Densest packings on the Lieb lattice that avoid given separations

The infinite Lieb lattice consists of the integer points (x, y) with no odd coordinate (type A) or one (type B), with metric R² = x² + y². Each site has an occupation n = 0 or 1. Pairs fall into symmetry classes, and no two particles may form a pair of an excluded class.

class | R² | example | pairs per site
1 | 1 | (0,0) to (1,0), A–B | 4/3
2 | 2 | (1,0) to (0,1), B–B | 4/3
3 | 4 | (0,0) to (2,0), A–A | 2/3
3′ | 4 | (−1,0) to (1,0), B–B, a site at its midpoint | 2/3

Bound the greatest density θ of this hard-core gas, over all configurations, when the excluded classes are {1}, {1, 2}, {1, 2, 3} or {1, 2, 3, 3′}.

An inequality that holds in every state of a small cluster can be averaged over all the cluster's symmetry images. That makes it a linear constraint on θ = ⟨n⟩ in any configuration, periodic or not. Below, a, b, c, … are the values on a cluster's sites, in order, and brackets give the classes of their pairs. In terms of the densities on each type of site, θ = (θ_A + 2θ_B)/3.

Excluding {1}.
On the pair a (0,0), b (1,0) [types AB; excluded], ⟨(1−a)(1−b)⟩ = 1 − θ_A − θ_B ≥ 0. Hence θ ≤ 2/3.
With vacancies on type A and particles on type B, θ = 2/3 is attained.

Excluding {1, 2}.
On (1,0), (0,1) [types BB; excluded], ⟨(1−a)(1−b)⟩ = 1 − 2θ_B ≥ 0. With the constraints so far, θ ≤ 1/2.
On the right triangle a (0,0), b (1,0), c (0,1) [types ABB; all pairs excluded], only one particle fits, so 1 − θ_A − 2θ_B ≥ 0. With the constraints so far, θ ≤ 1/3.
With particles only where y ≡ 1 mod 2 (3-site cell), θ = 1/3 is attained.

Excluding {1, 2, 3}. The bound θ ≤ 1/3 still holds.
With the same packing, θ = 1/3 is attained.

Excluding {1, 2, 3, 3′}.
On a (0,0), b (1,0), c (2,0), d (0,1), e (2,1), f (1,2) [types ABABBB; ab, ac, ad, bc, bd, be, ce, df, ef excluded; bf, de in a further class 3″, with R² = 4; ae, af, cd, cf in a further class 4, with R² = 5], ⟨f(1−a)(1−b)(1−c) + (1−a)(1−b)(1−c)(1−d)(1−e)⟩ = 1 − 2θ_A − 2θ_B ≥ 0. That gains nothing yet.
On the centred square a (0,−1), b (−1,0), c (0,0), d (1,0), e (0,1) [types BBABB; all pairs excluded], only one particle fits, so 1 − θ_A − 4θ_B ≥ 0. With the constraints so far, θ ≤ 2/9.
With particles only where x + 2y ≡ 0 mod 6 (9-site cell), θ = 2/9 is attained.

excluded classes | sites in the largest cluster that the bound uses | upper bound | packing's density | gap relative to that density
{1} | 2 | 2/3 | 2/3 | 0
{1, 2} | 3 | 1/3 | 1/3 | 0
{1, 2, 3} | 3 | 1/3 | 1/3 | 0
{1, 2, 3, 3′} | 6 | 2/9 | 2/9 | 0